⁴⁷Ti in the s1/2–d3/2–f7/2 shell model with a contact force

⁴⁷Ti is modelled as eight protons and eleven neutrons outside an inert ²⁸Si core, in the finite basis of the orbits 1s1/2, 0d3/2 and 0f7/2 at ε = 0, 1.3 and 3.6 MeV. They interact only through the contact force −C b³ δ(r₁ − r₂), for oscillator orbitals of length b, with C = 50 MeV. Bound the ground-state energy E, the lowest of 91,894 levels.

Bounds are rounded outwards (lower ones down, upper ones up). Gaps come from the printed numbers, and each set of other percentages is rounded to sum to 100%, counting any unlisted rest.

Some diagonal elements of the interaction V, in MeV:
d3/2–d3/2, J = 0…3: −1.67, −1.00, −0.33, −1.00
d3/2–f7/2, J = 2…5: −2.24, −0.75, −0.50, −0.95 (T = 0) and 0, −0.25, 0, −0.79 (T = 1)
f7/2–f7/2, J = 0…7: −2.43, −1.27, −0.58, −0.60, −0.28, −0.57, −0.14, −0.99
Between J = 0 pairs in s1/2, d3/2, f7/2, V ≈ [−2.03, −0.70, −0.89; −0.70, −1.67, −1.85; −0.89, −1.85, −2.43].

Average over all determinants of protons (s1/2)² (d3/2)⁴ (f7/2)², neutrons (s1/2)² (d3/2)⁴ (f7/2)⁵. Pair counts times means of the unrounded V, isospin 0 then 1, are 3·(−2.0338) + 3·(−2.0338) for s1/2–s1/2, 8·(−0.7441) + 24·(−0.2480) for s1/2–d3/2, 7·(−0.6697) + 21·(−0.2232) for s1/2–f7/2, 10·(−1.0000) + 18·(−0.5556) for d3/2–d3/2, 14·(−0.9822) + 42·(−0.3274) for d3/2–f7/2 and 5.625·(−0.8107) + 15.375·(−0.3474) for f7/2–f7/2. With Σε = 35.6, this centroid gives E ≤ −55.28.

H is the sum over 171 pairs of V + (ε₁ + ε₂)/18, whose lowest eigenvalues, with their (J, T), are at least −4.232 (0⁺, 1), −2.675 (1⁺, 0), −1.973 (2⁻, 0), −1.602 (1⁺, 0), −1.451 (0⁺, 1) and −1.040 (4⁻, 0). So E ≥ 171·(−4.232) ≥ −723.68. By Sasaki's bound one pair state holds at most (19 − 1)/2 = 9 pairs, so filling the multiplets gives E ≥ 27·(−4.232) + 27·(−2.675) + 45·(−1.973) + 27·(−1.602) + 27·(−1.451) + 18·(−1.040) ≥ −376.43.

Minimizing ⟨H⟩ over two-body density matrices that obey necessary conditions gives a lower bound. Coupled to good angular momentum, the matrix has 47 entries, with ⟨T²⟩ ≥ 15/4. D, Q and G require ⟨O†O⟩ ≥ 0 for O = aa, a†a† and a†a, and T1 and T2 require ⟨O†O + OO†⟩ ≥ 0 for a†a†a† and a†a†a, in blocks labelled by the rank, parity and isospin of O. Where a row's optimum clearly violates a block not yet imposed, one is named. The last row gives up isospin averaging, to fix exactly Z = 8 valence protons.
conditions | blocks, largest size | E ≥ | gap | violated eigenvalue | time
D | 18, 4 | −723.65 | 11040% | G(1⁺, 0): −17 | 10 ms
DQ | 36, 4 | −181.38 | 2002% | G(1⁺, 0): −2.5 | 30 ms
DG | 42, 5 | −68.66 | 123% | Q(3⁻, 0): −0.22 | 40 ms
DQG | 60, 5 | −66.89 | 94% | T2(3/2⁻, 1/2): −0.22 | 50 ms
+T1 | 93, 13 | −66.65 | 90% | T2(3/2⁻, 1/2): −0.11 | 0.1 s
+T2 | 132, 38 | −63.85 | 43% | – | 0.4 s
+sharp Z | 144, 76 | −63.16 | 31% | – | 5 s
From above, Hartree–Fock (0.3 s) gives −57.47 and diagonalization in the better parity sector (45,931 states, 10 s) gives −61.28. So −63.16 ≤ E ≤ −61.28 MeV, with the lower bound from the +sharp Z row, whose own certificate isn't printed. Gaps to that upper bound are shares of 6.00 MeV, the trial state's gain below the centroid.

In the trial state, the DQG certificate's squares make up its gap of 5.61 MeV (G 78%, Q 22%). Of its 24 G blocks, these matter most. Listed, from unrounded values, are the lowest eigenvalue at the DQ optimum, the MeV lost if the block is dropped, its squares' value in the trial state, and the main transitions in its leading square.
block | eigenvalue | loss | value | transitions
(1⁺, 0) | −2.50 | 5.2 | 0.46 | 59% d3/2→d3/2, 35% f7/2→f7/2, 6% s1/2→s1/2
(3⁺, 0) | −2.50 | 5.0 | 0.52 | 99% f7/2→f7/2
(5⁺, 0) | −2.50 | 3.6 | 0.43 | 100% f7/2→f7/2
(1⁺, 1) | −0.60 | 1.9 | 1.44 | 38% f7/2→f7/2, 29% d3/2→d3/2, 23% d3/2→s1/2
(2⁻, 1) | −0.54 | 1.1 | 0.70 | 88% f7/2→d3/2, 12% d3/2→f7/2
(3⁻, 0) | −2.26 | 0.94 | 0.26 | 66% f7/2→s1/2, 19% f7/2→d3/2, 9% s1/2→f7/2
(2⁻, 0) | −2.26 | 0.61 | 0.13 | 81% f7/2→d3/2, 19% d3/2→f7/2
(5⁻, 0) | −2.26 | 0.23 | 0.12 | 77% f7/2→d3/2, 23% d3/2→f7/2

The orbits' occupations (uncertified), and the number of pairs in the fullest J = 0 isotriplet, with I the total spin:
optimum | s1/2 | d3/2 | f7/2 | pairs | ⟨I²⟩
DQ | 3.06 | 5.65 | 10.28 | 37.04 | −696.7
DQG | 3.82 | 6.99 | 8.18 | 4.11 | 0.1
+T1 | 3.79 | 6.90 | 8.31 | 4.19 | 0.1
+T2 | 3.91 | 7.27 | 7.82 | 3.70 | 1.8
Hartree–Fock | 4.00 | 8.00 | 7.00 | 3.00 | 21.7
diagonalization | 3.94 | 7.54 | 7.52 | 3.37 | 15.8

With ⟨H⟩ ≤ −61.28 added, the last rung proves that the lowest state has, on average, 3.25 to 4.00 nucleons in s1/2, 6.10 to 8.00 in d3/2 and 7.01 to 9.04 in f7/2.